Consistent marginals for the spin-1 Ising comb with single-ion anisotropy and a field along z

Each cell n ∈ ℤ has spins aₙ and bₙ of length 1 (ħ = 1), and

H = Σₙ [aˣₙaˣₙ₊₁ − aˣₙbˣₙ − 0.5 [(aᶻₙ)² + (bᶻₙ)² + aᶻₙ + bᶻₙ]].

Bound the ground-state energy per cell, e, by requiring a cluster's density matrix to look translation invariant.

Gaps and percentages come from the printed, rounded numbers, unless stated otherwise.

On the consecutive sites a₁, b₁, a₂, sharing each term equally among its copies gives

K = aˣ₁aˣ₂ − aˣ₁bˣ₁ − (1/4) [(aᶻ₁)² + (aᶻ₂)² + aᶻ₁ + aᶻ₂] − (1/2) [(bᶻ₁)² + bᶻ₁],

whose translates add up to H. The sectors of K begin at −2.792443 for even parity of the number of steps down from all spins up and −2.760 for odd. So e ≥ −2.79245 (bounds are verified and rounded outwards). Averaged over translations, the true state has the same reduced density matrix (marginal) on a₁ and a₂, and minimizing ⟨K⟩ under that condition raises the bound to −2.78356. To see what matters, each row below requires one more operator to have the same mean on all its copies in the cluster. Each was picked for its gain and simplicity, from up to 13 tried at that step. Any last rows that gained almost nothing are left out.

operator | copies' means in the previous optimal density matrix | e ≥ | part of the full gain so far
(aᶻₙ)² | 0.603, 0.643 | −2.78775 | 53%
aᶻₙ | 0.23, 0.33 | −2.78452 | 89%

The multipliers of these conditions add terms that cancel between translates. Rounded, they give the certificate

K′ = aˣ₁aˣ₂ − aˣ₁bˣ₁ − 0.4 (aᶻ₁)² − 0.1 (aᶻ₂)² − 0.5 (bᶻ₁)² − 0.3 aᶻ₁ − 0.2 aᶻ₂ − 0.5 bᶻ₁.

The sectors of K′ begin at −2.78488 for even parity and −2.760 for odd. So e ≥ −2.78488. The last row's −2.78452 uses the multipliers before rounding, and the full −2.78356 uses all the conditions, in separate certificates.

On a₁…a₃, equal shares give −2.7864, and equal marginals on a₁b₁a₂ and a₂b₂a₃ give −2.7702.

operator | copies' means in the previous optimal density matrix | e ≥ | part of the full gain so far | lost if only this row is dropped (from unrounded values)
aᶻₙ | 0.25, 0.16, 0.43 | −2.7738 | 78% | 15%
(aᶻₙ)² | 0.583, 0.562, 0.613 | −2.7715 | 92% | 18%
aˣₙaˣₙ₊₁ | −0.932, −0.936 | −2.7709 | 96% | 5%
aʸₙaʸₙ₊₁ | 0.019, 0.008 | −2.7708 | 96% | 0.6%
(aᶻₙ)²aᶻₙ₊₁ | 0.147, 0.140 | −2.7707 | 97% | 0.6%

Rounded, the multipliers of these conditions give

K″ = 0.96 aˣ₁aˣ₂ + 0.04 aˣ₂aˣ₃ − 0.5 aˣ₁bˣ₁ − 0.5 aˣ₂bˣ₂ − 0.26 (aᶻ₁)² − 0.24 (aᶻ₂)² − 0.25 (bᶻ₁)² − 0.25 (bᶻ₂)² − 0.24 aᶻ₁ − 0.28 aᶻ₂ + 0.02 aᶻ₃ − 0.25 bᶻ₁ − 0.25 bᶻ₂ + 0.02 aʸ₁aʸ₂ − 0.02 aʸ₂aʸ₃ + 0.04 (aᶻ₁)²aᶻ₂ − 0.04 (aᶻ₂)²aᶻ₃.

The sectors of K″ begin at −2.77083 for even parity and −2.77053 for odd. So e ≥ −2.7709. The last row's −2.7707 uses the multipliers before rounding, and the full −2.7702 uses all the conditions, in separate certificates.

Matrix-product states of bond dimension χ give e ≤ −2.7691 (χ = 2 to 32). The best product state found has −2.76638, so the correlation energy is about 0.00272. The table's three lower bounds impose no condition, equal means for the terms of H, and equal marginals. The gap from the third to −2.7691 is given relative to the correlation energy.

best cluster tried of each length | states | no condition | terms of H | marginals | gap | time
a₁b₁a₂ | 27 | −2.79245 | −2.78452 | −2.78356 | 532% | 0.3 s
a₁…b₂ | 81 | −2.7777 | −2.7777 | −2.7777 | 316% | 0.03 s
a₁…a₃ | 243 | −2.7864 | −2.7709 | −2.7702 | 40% | 0.3 s

Hence −2.7702 ≤ e ≤ −2.7691. The lower bound comes from the marginals on a₁…a₃, by a separate certificate that is not printed. On a₁…a₃, operators outside H close 39% of the gap left at −2.7709.

uncertified mean | optimum on 3 spins | on 5 | trial state
aˣₙaˣₙ₊₁ | −0.920 | −0.937 | −0.940
aˣₙbˣₙ | 0.732 | 0.750 | 0.754
(aᶻₙ)² | 0.610 | 0.573 | 0.569
(bᶻₙ)² | 0.753 | 0.742 | 0.739
aᶻₙ | 0.263 | 0.229 | 0.224
bᶻₙ | 0.637 | 0.622 | 0.618

The optimum has entropy 0.01 bits on a₁b₁a₂ but 0.98 on a₁, a drop that no translation-invariant state can have. On a₁…a₃ the drop is 0.55 bits.

With coefficient g on O = aᶻₙ + bᶻₙ, equal marginals within a₁…a₃ and freshly optimized trial states with χ ≤ 16 give:

g | e ≥ | e ≤ | product state | gap | ⟨O⟩ at the optimum | in the trial state
−0.25 | −2.60244 | −2.60228 | −2.60178 | 32% | 0.475 | 0.474
−0.5 | −2.7702 | −2.7691 | −2.76638 | 40% | 0.851 | 0.843
−0.75 | −3.0227 | −3.0167 | −3.0079 | 68% | 1.165 | 1.129
−1 | −3.352 | −3.330 | −3.309 | 105% | 1.463 | 1.383
−1.5 | −4.190 | −4.161 | −4.063 | 30% | 1.821 | 1.860